Energy bounds for the spin-1 Heisenberg chain with bonds from the substitution A → AB, B → BBBA

An infinite chain has spins Sₙ of length 1 (ħ = 1). A bond of type A adds Sₙ·Sₙ₊₁ to H, and one of type B adds 0.75 Sₙ·Sₙ₊₁. The letters are those of the infinite word that A → AB, B → BBBA generates. Bound the ground-state energy per site, e.

Bounds are rounded outwards (lower ones down, upper ones up). Gaps come from the printed bounds.

The word begins ABBBBABBBABBBABBBAABBBBA. The letter counts transform by [[1, 1], [1, 3]], with leading eigenvalue 2 + √2, so A and B have frequencies (2 − √2)/2 and √2/2. Counting longer words in the substituted ones gives theirs likewise. Share each term equally among the windows of three spins that hold it. H is the sum of the windows' operators, so e is at least the mean of their lowest levels.

bonds | frequency | operator | lowest level
AA | (8 − 5√2)/14 | 0.5 S₁·S₂ + 0.5 S₂·S₃ | −1.5
AB | (3 − √2)/7 | 0.5 S₁·S₂ + 0.375 S₂·S₃ | −1.3200
BA | (3 − √2)/7 | 0.375 S₁·S₂ + 0.5 S₂·S₃ | −1.3200
BB | (−6 + 9√2)/14 | 0.375 S₁·S₂ + 0.375 S₂·S₃ | −1.125

So e ≥ −1.2383.

On five spins equal shares give −1.2030. Shares may depend on the word, if they still add up along the chain. These optimized and rounded ones do better:

bonds | frequency | operator | lowest level
AABA | (13 − 9√2)/14 | 0.2 S₁·S₂ + 0.4 S₂·S₃ + 0.25 S₃·S₄ + 0.15 S₄·S₅ | −1.4432
AABB | (−5 + 4√2)/14 | 0.2 S₁·S₂ + 0.4 S₂·S₃ + 0.35 S₃·S₄ + 0.15 S₄·S₅ | −1.5811
ABAB | (13 − 9√2)/14 | 0.1 S₁·S₂ + 0.2 S₂·S₃ + 0.35 S₃·S₄ + 0.15 S₄·S₅ | −1.1573
ABBB | (−1 + √2)/2 | 0.1 S₁·S₂ + 0.15 S₂·S₃ + 0.25 S₃·S₄ + 0.1 S₄·S₅ | −0.8701
BAAB | (8 − 5√2)/14 | 0.15 S₁·S₂ + 0.3 S₂·S₃ + 0.3 S₃·S₄ + 0.15 S₄·S₅ | −1.2929
BABB | (−2 + 3√2)/14 | 0.15 S₁·S₂ + 0.4 S₂·S₃ + 0.35 S₃·S₄ + 0.15 S₄·S₅ | −1.5110
BBAA | (8 − 5√2)/14 | 0.2 S₁·S₂ + 0.35 S₂·S₃ + 0.4 S₃·S₄ + 0.2 S₄·S₅ | −1.6533
BBAB | (−15 + 12√2)/14 | 0.2 S₁·S₂ + 0.35 S₂·S₃ + 0.4 S₃·S₄ + 0.15 S₄·S₅ | −1.5848
BBBA | (−1 + √2)/2 | 0.1 S₁·S₂ + 0.15 S₂·S₃ + 0.15 S₃·S₄ + 0.1 S₄·S₅ | −0.7198
BBBB | (8 − 5√2)/14 | 0.1 S₁·S₂ + 0.25 S₂·S₃ + 0.3 S₃·S₄ + 0.1 S₄·S₅ | −1.0810

So e ≥ −1.1864.

From above, cut the chain into blocks in symmetrized ground states, so that cut bonds average to zero. For example, open blocks have ground energies −2.000 for A, −1.500 for B, −4.213 for AAB, −4.382 for ABA, −3.928 for ABB, −3.792 for BAB and −3.484 for BBB. Optimized cuts give e ≤ −0.853 for blocks of up to 2 spins, −0.975 for 4, −1.028 for 6, −1.059 for 8 and −1.074 for 10. With up to six, the main blocks are ABBBA (30% of the spins), BBABB (26%) and BBAAB (16%). After 5 substitutions A and B become blocks of 232 and 560 spins that tile the chain with the frequencies of A and B. On them, matrix-product states of bond dimension 16 have energies of at most −267.30 and −645.89, so the mean energy over the mean length gives e ≤ −1.153.

In the optimized lower bounds below, each window may pass to the next any operator on their common spins, which can beat the shares printed above. A gap is the distance to −1.153, as a fraction of |e| ≈ 1.153.

spins | words | equal shares | gap | optimized | gap | time
3 | 4 | −1.2383 | 7.4% | −1.2383 | 7.4% | 0.3 s
4 | 7 | −1.278 | 11% | −1.237 | 7.3% | 0.7 s
5 | 10 | −1.2030 | 4.3% | −1.185 | 2.8% | 2 s
6 | 13 | −1.217 | 5.6% | −1.184 | 2.7% | 16 s

Hence −1.184 ≤ e ≤ −1.153. The lower bound comes from the optimized windows of six spins in this table, by a separate certificate that is not printed.